The second electron miniband of a GaAs/AlGaAs superlattice with six layers in 30.5 nm

At zero in-plane momentum, an electron's envelope u(z) has H = −(d/dz) p (d/dz) + V, with p = (38.1/m) meV nm² for a relative mass m. These model layers repeat without end:

layer | material | d (nm) | V (meV) | m
1 | Al0.3Ga0.7As | 3.5 | 250 | 0.092
2 | GaAs | 6 | 0 | 0.067
3 | Al0.2Ga0.8As | 2.5 | 165 | 0.084
4 | GaAs | 8 | 0 | 0.067
5 | Al0.3Ga0.7As | 2.5 | 250 | 0.092
6 | GaAs | 8 | 0 | 0.067

Enclose miniband 2 for all Bloch vectors, in meV.

All bounds are rounded outwards (lower ones down, upper ones up). Widths, gaps and percentages come from the printed bounds.

A free (Neumann) cut lets u jump, so it can only lower the levels. A hard (Dirichlet) one forces u = 0, and can only raise them. Neither leaves any dependence on the Bloch vector. Cutting all six interfaces leaves boxes with levels V + p(jπ/d)², from j = 0 if free and j = 1 if hard. Here p ≈ 414, 569, 453.6, 569, 414, 569 and pπ²/d² ≈ 334, 156, 716, 87.7, 654, 87.7. Rounded outwards, the free levels start 0, 0, 0 and the hard ones 88, 88, 156.

Cutting through the middles of layers 1, 3 and 5 leaves three wells.

between layers | lowest free levels ≥ | lowest hard levels ≤
1 and 3 | 44.8 | 71.7
3 and 5 | 30.7, 126.6 | 49.7, 200.4
5 and 1 | 36.5, 143.2 | 47.7, 192.0

Sorted, these put miniband 2 in [36.5, 49.7] and miniband 3 above 44.8, which doesn't separate them.

Each level is certified by a count. A layer's solution with end values u and w gives ⟨H − E⟩ = a(u² + w²) − 2buw, where q = √(|E − V|/p), a = pq cot qd and b = pq/sin qd (hyperbolic if E < V). Adding these forms gives an exact Schur complement, a cyclic matrix in which neighbouring interfaces couple by −b (the last by +b if u is antiperiodic). So the levels below E number Σ ⌊qd/π⌋, over layers with E > V, plus that matrix's negative pivots (Wittrick–Williams).

By Floquet theory the bottom of miniband 2 is the second antiperiodic level. At E = 42, with p and q unrounded in the later columns:

layer | E − V | q | qd | a | b
1 | −208 | 0.7087 | 2.480 | 297.64 | 49.48
2 | 42 | 0.2718 | 1.631 | −9.26 | 154.82
3 | −123 | 0.5208 | 1.302 | 273.95 | 138.77
4 | 42 | 0.2718 | 2.174 | −106.49 | 187.68
5 | −208 | 0.7087 | 1.772 | 310.97 | 102.78
6 | 42 | 0.2718 | 2.174 | −106.49 | 187.68

From the interface before layer 1, the diagonal is 191.15, 288.38, 264.69, 167.46, 204.48, 204.48 and the corner entry 187.68. These rounded entries have pivots 191, 276, 178, 59.1, −392, 2.9, of the same signs as the exact ones, so the count is 0 + 1 = 1 and the bottom is above 42.

The top of miniband 2 is the second periodic level. At E = 43.9:

layer | E − V | q | qd | a | b
1 | −206.1 | 0.7055 | 2.469 | 296.37 | 49.82
2 | 43.9 | 0.2778 | 1.667 | −15.26 | 158.74
3 | −121.1 | 0.5167 | 1.292 | 272.65 | 139.32
4 | 43.9 | 0.2778 | 2.223 | −120.61 | 198.77
5 | −206.1 | 0.7055 | 1.764 | 309.84 | 103.19
6 | 43.9 | 0.2778 | 2.223 | −120.61 | 198.77

From the interface before layer 1, the diagonal is 175.76, 281.11, 257.39, 152.04, 189.23, 189.23 and the corner entry −198.77. These rounded entries have pivots 176, 267, 163, 33.0, −1009, −3.8, of the same signs as the exact ones, so the count is 0 + 2 = 2 and the top is below 43.9.

Bisecting on the same count gives the levels for each choice of cut:

cut at | bottom ≥ | top ≤ | excess over the last row's width | time
every interface | 0 | 88 | 4957% | –
every barrier | 36.5 | 49.7 | 659% | 0.4 s
middle of layer 1 only | 41.51 | 44.80 | 89% | 89 ms on average
middle of layer 2 only | 41.95 | 44.18 | 28% | –
middle of layer 3 only | 42.07 | 47.85 | 232% | –
middle of layer 4 only | 36.6 | 55.4 | 980% | –
middle of layer 5 only | 37.99 | 45.33 | 322% | –
middle of layer 6 only | 41.2 | 59.4 | 946% | –
no cut | 42.07 | 43.81 | – | 88 ms

The free cut in layer 5 loses about 4.1 at the bottom. Adding γu² just after it and subtracting γu² just before it changes nothing in the uncut crystal, but makes the bound 41.22 at γ = 240, 42.07 at γ = 490 and 40.79 at γ = 970 meV nm. These γ are chosen from the uncut crystal's edge state, as about half, once and twice its p(du/dz)/u ≈ 487 there.

With no cut, the bottom is also at most 42.08 and the top at least 43.80, so the width lies in [1.72, 1.74]. Miniband 1 ends in [35.60, 35.61], so the gap below lies in [6.46, 6.48]. Miniband 3 starts in [59.32, 59.33], so the gap above lies in [15.51, 15.53].